Chiral 4-state clock chain, with J₁, J₂, J₃, D₂ and D₃

An infinite chain has angles φ that are multiples of 90°. The energy is the sum over i of w = J₁·cos(φᵢ − φᵢ₋₁) + J₂·cos(φᵢ − φᵢ₋₂) + J₃·cos(φᵢ − φᵢ₋₃) + D₂·cos(φᵢ − φᵢ₋₂ − 90°) + D₃·cos(φᵢ − φᵢ₋₃ − 90°). Bound the least energy per site, E₀, over all sequences, for (J₁, J₂, J₃, D₂, D₃) = (−1, 4, 3, 2, −1), (1, −2, 1, 2, −2) and (−4, 4, −1, 8, −3).

Only the turns φᵢ − φᵢ₋₁ matter. Write each as a digit, in units of 90°. A sequence is a walk v → v′ on 16 states, the last two symbols, and w(x) is the cost of appending x. For any function u, u(v′) − u(v) telescopes, so E₀ ≥ min [w + u(v′) − u(v)] over all steps. Any cycle's mean cost is an upper bound, and the best u reaches the minimum mean cycle.

For (−1, 4, 3, 2, −1), no step is cheaper than appending 0 to 02, so E₀ ≥ −1 − 4 − 3 = −8. Let fₖ(v) = min [w + fₖ₋₁(v′)], with f₀ = 0, be the least cost of k steps from v.

v | w(0) | w(1) | w(2) | w(3) | f₁ | f₂ | f₃ | f₄
00 | 6 | 1 | −6 | −1 | −6 | −14 | −17 | −24
01 | 0 | −7 | 0 | 7 | −7 | −10 | −13 | −19
02 | −8 | −1 | 8 | 1 | −8 | −11 | −18 | −24
03 | −2 | 7 | 2 | −7 | −7 | −13 | −18 | −25
10 | 2 | −1 | −2 | 1 | −2 | −10 | −13 | −20
11 | −2 | −3 | 2 | 3 | −3 | −6 | −12 | −15
12 | −4 | 1 | 4 | −1 | −4 | −7 | −14 | −20
13 | 0 | 3 | 0 | −3 | −3 | −9 | −14 | −21
20 | 0 | 3 | 0 | −3 | −3 | −10 | −16 | −21
21 | 2 | −1 | −2 | 1 | −2 | −6 | −9 | −16
22 | −2 | −3 | 2 | 3 | −3 | −5 | −12 | −18
23 | −4 | 1 | 4 | −1 | −4 | −9 | −16 | −22
30 | 4 | 5 | −4 | −5 | −5 | −12 | −18 | −23
31 | 4 | −5 | −4 | 5 | −5 | −8 | −11 | −18
32 | −6 | −5 | 6 | 5 | −6 | −9 | −16 | −22
33 | −6 | 5 | 6 | −5 | −6 | −11 | −18 | −24

Cutting the walk into free pieces of k steps gives E₀ ≥ min fₖ/k = −8, −7, −6, −25/4. Karp's algorithm finds the cycle (033), which gives E₀ ≤ −6, leaving gaps of 17%, 8.3%, 0, 2.1%. Gaps are relative to the full range of the energy per site, from the minimum to the maximum mean cycle, 12. Take u = min [fₖ + 6k] over k = 0 to 4. Then no excess Δ = w + u(v′) − u(v) + 6 is negative:

v | u | Δ(0) | Δ(1) | Δ(2) | Δ(3)
00 | −2 | 12 | 8 | 0 | 6
01 | −1 | 7 | 0 | 7 | 14
02 | −2 | 0 | 7 | 16 | 9
03 | −1 | 5 | 14 | 9 | 0
10 | 0 | 6 | 4 | 2 | 6
11 | 0 | 4 | 3 | 8 | 9
12 | 0 | 2 | 7 | 10 | 5
13 | 0 | 6 | 9 | 6 | 3
20 | 0 | 4 | 8 | 4 | 2
21 | 0 | 8 | 5 | 4 | 7
22 | 0 | 4 | 3 | 8 | 9
23 | 0 | 2 | 7 | 10 | 5
30 | 0 | 8 | 10 | 0 | 0
31 | 0 | 10 | 1 | 2 | 11
32 | 0 | 0 | 1 | 12 | 11
33 | 0 | 0 | 11 | 12 | 1

Δ vanishes along 33 → 30 → 03 → 33, which repeats (033), so E₀ = (J₁ − J₂ − 3J₃ − 2D₂)/3 = −6. No other cycle ties. A cheapest fault, …(033) 3 (033)…, pays 1 on 33 → 33. Now vary D₂ alone. As E₀ is concave, certificates at the crossings and limits (not shown) prove the whole table.

a ground state | E₀ | range
(01) | (2D₂ − 5)/2 | D₂ ≤ −13/2
(011) | (2D₂ − 14)/3 | −13/2 ≤ D₂ ≤ −1/2
(3) | −5 | −1/2 ≤ D₂ ≤ 1/2
(033) | (−14 − 2D₂)/3 | 1/2 ≤ D₂ ≤ 19/2
(03) | (−3 − 2D₂)/2 | D₂ ≥ 19/2

For (1, −2, 1, 2, −2), no step is cheaper than appending 2 to 12, so E₀ ≥ −1 − 2 − 2 = −5.

v | w(0) | w(1) | w(2) | w(3) | f₁ | f₂ | f₃ | f₄
00 | 0 | 0 | 0 | 0 | 0 | −2 | −6 | −11
01 | 1 | 1 | −1 | −1 | −1 | −6 | −10 | −15
02 | 2 | 0 | −2 | 0 | −2 | −6 | −11 | −16
03 | 1 | −1 | −1 | 1 | −1 | −5 | −10 | −14
10 | −3 | 1 | 3 | −1 | −3 | −3 | −6 | −11
11 | 2 | 4 | −2 | −4 | −4 | −8 | −12 | −17
12 | 5 | −1 | −5 | 1 | −5 | −9 | −14 | −19
13 | 0 | −4 | 0 | 4 | −4 | −8 | −13 | −17
20 | −2 | 4 | 2 | −4 | −4 | −5 | −9 | −14
21 | 5 | 3 | −5 | −3 | −5 | −10 | −14 | −19
22 | 4 | −4 | −4 | 4 | −4 | −9 | −14 | −18
23 | −3 | −3 | 3 | 3 | −3 | −7 | −12 | −16
30 | 1 | 3 | −1 | −3 | −3 | −4 | −8 | −13
31 | 4 | 0 | −4 | 0 | −4 | −9 | −13 | −18
32 | 1 | −3 | −1 | 3 | −3 | −8 | −13 | −17
33 | −2 | 0 | 2 | 0 | −2 | −5 | −9 | −13

So E₀ ≥ min fₖ/k = −5, −5, −14/3, −19/4. Karp's algorithm finds the cycle (122), which gives E₀ ≤ −14/3, leaving gaps of 3.8%, 3.8%, 0, 0.96%. Gaps are relative to the full range, 26/3. Take u = min [fₖ + (14/3)k] over k = 0 to 4. Then no excess Δ = w + u(v′) − u(v) + 14/3 is negative:

v | u | Δ(0) | Δ(1) | Δ(2) | Δ(3)
00 | 0 | 14/3 | 14/3 | 14/3 | 14/3
01 | 0 | 17/3 | 17/3 | 10/3 | 11/3
02 | 0 | 20/3 | 4 | 8/3 | 14/3
03 | 0 | 17/3 | 11/3 | 11/3 | 17/3
10 | 0 | 5/3 | 17/3 | 23/3 | 11/3
11 | 0 | 20/3 | 26/3 | 7/3 | 2/3
12 | −1/3 | 10 | 10/3 | 0 | 6
13 | 0 | 14/3 | 2/3 | 14/3 | 26/3
20 | 0 | 8/3 | 26/3 | 20/3 | 2/3
21 | −2/3 | 31/3 | 25/3 | 0 | 7/3
22 | 0 | 26/3 | 0 | 2/3 | 26/3
23 | 0 | 5/3 | 5/3 | 23/3 | 23/3
30 | 0 | 17/3 | 23/3 | 11/3 | 5/3
31 | 0 | 26/3 | 14/3 | 1/3 | 14/3
32 | 0 | 17/3 | 1 | 11/3 | 23/3
33 | 0 | 8/3 | 14/3 | 20/3 | 14/3

Δ vanishes along 22 → 21 → 12 → 22, which repeats (122), so E₀ = (J₂ + 3D₃ − 2J₁ − 2D₂)/3 = −14/3. No other cycle ties. A cheapest fault, …(122) 2 (122)…, pays 2/3 on 22 → 22. Now vary J₃ alone.

a ground state | E₀ | range
(0) | J₃ − 1 | J₃ ≤ −5
(12) | (J₃ − 7)/2 | −5 ≤ J₃ ≤ −7/3
(122) | −14/3 | −7/3 ≤ J₃ ≤ 5/3
(2) | −3 − J₃ | J₃ ≥ 5/3

For (−4, 4, −1, 8, −3), no step is cheaper than appending 0 to 23, so E₀ ≥ −4 − 8 − 3 = −15.

v | w(0) | w(1) | w(2) | w(3) | f₁ | f₂ | f₃ | f₄
00 | −1 | 5 | 1 | −5 | −5 | −14 | −21 | −30
01 | 1 | −3 | −1 | 3 | −3 | −10 | −17 | −26
02 | −7 | −5 | 7 | 5 | −7 | −18 | −27 | −34
03 | −9 | 3 | 9 | −3 | −9 | −16 | −25 | −32
10 | −3 | 9 | 3 | −9 | −9 | −18 | −25 | −34
11 | 5 | −1 | −5 | 1 | −5 | −14 | −21 | −30
12 | −5 | −9 | 5 | 9 | −9 | −16 | −25 | −32
13 | −13 | 1 | 13 | −1 | −13 | −20 | −29 | −36
20 | 1 | 11 | −1 | −11 | −11 | −20 | −27 | −36
21 | 7 | −5 | −7 | 5 | −7 | −16 | −23 | −32
22 | −9 | −11 | 9 | 11 | −11 | −20 | −29 | −36
23 | −15 | 5 | 15 | −5 | −15 | −22 | −31 | −38
30 | 3 | 7 | −3 | −7 | −7 | −16 | −23 | −32
31 | 3 | −7 | −3 | 7 | −7 | −12 | −21 | −28
32 | −11 | −7 | 11 | 7 | −11 | −22 | −31 | −38
33 | −11 | 7 | 11 | −7 | −11 | −18 | −27 | −34

So E₀ ≥ min fₖ/k = −15, −11, −31/3, −19/2. Karp's algorithm finds the cycle (03), which gives E₀ ≤ −8, leaving gaps of 34%, 15%, 11%, 7.4%. Gaps are relative to the full range, 61/3. Take u = min [fₖ + 8k] over k = 0 to 4. Then no excess Δ = w + u(v′) − u(v) + 8 is negative:

v | u | Δ(0) | Δ(1) | Δ(2) | Δ(3)
00 | 0 | 7 | 13 | 6 | 2
01 | 0 | 7 | 5 | 6 | 6
02 | −3 | 0 | 6 | 13 | 9
03 | −1 | 0 | 12 | 11 | 3
10 | −2 | 7 | 19 | 10 | 0
11 | 0 | 11 | 7 | 2 | 4
12 | −1 | 0 | 0 | 9 | 11
13 | −5 | 0 | 14 | 19 | 9
20 | −4 | 13 | 23 | 8 | 0
21 | 0 | 13 | 3 | 0 | 8
22 | −5 | 0 | 2 | 17 | 17
23 | −7 | 0 | 20 | 23 | 7
30 | 0 | 11 | 15 | 2 | 0
31 | 0 | 9 | 1 | 4 | 10
32 | −7 | 0 | 8 | 21 | 15
33 | −3 | 0 | 18 | 15 | 1

Δ vanishes along 03 → 30 → 03, which repeats (03), so E₀ = (J₁ − J₃ − 2D₂ − D₃)/2 = −8. The only other such cycle, (12), shares no state with it, so there is no residual entropy. Now vary J₃ alone.

a ground state | E₀ | range
(112) | (3J₃ − 16)/3 | J₃ ≤ −13/3
(12) | (J₃ − 15)/2 | −13/3 ≤ J₃ ≤ −1
(03) | (−17 − J₃)/2 | −1 ≤ J₃ ≤ 1
(033) | −8 − J₃ | J₃ ≥ 1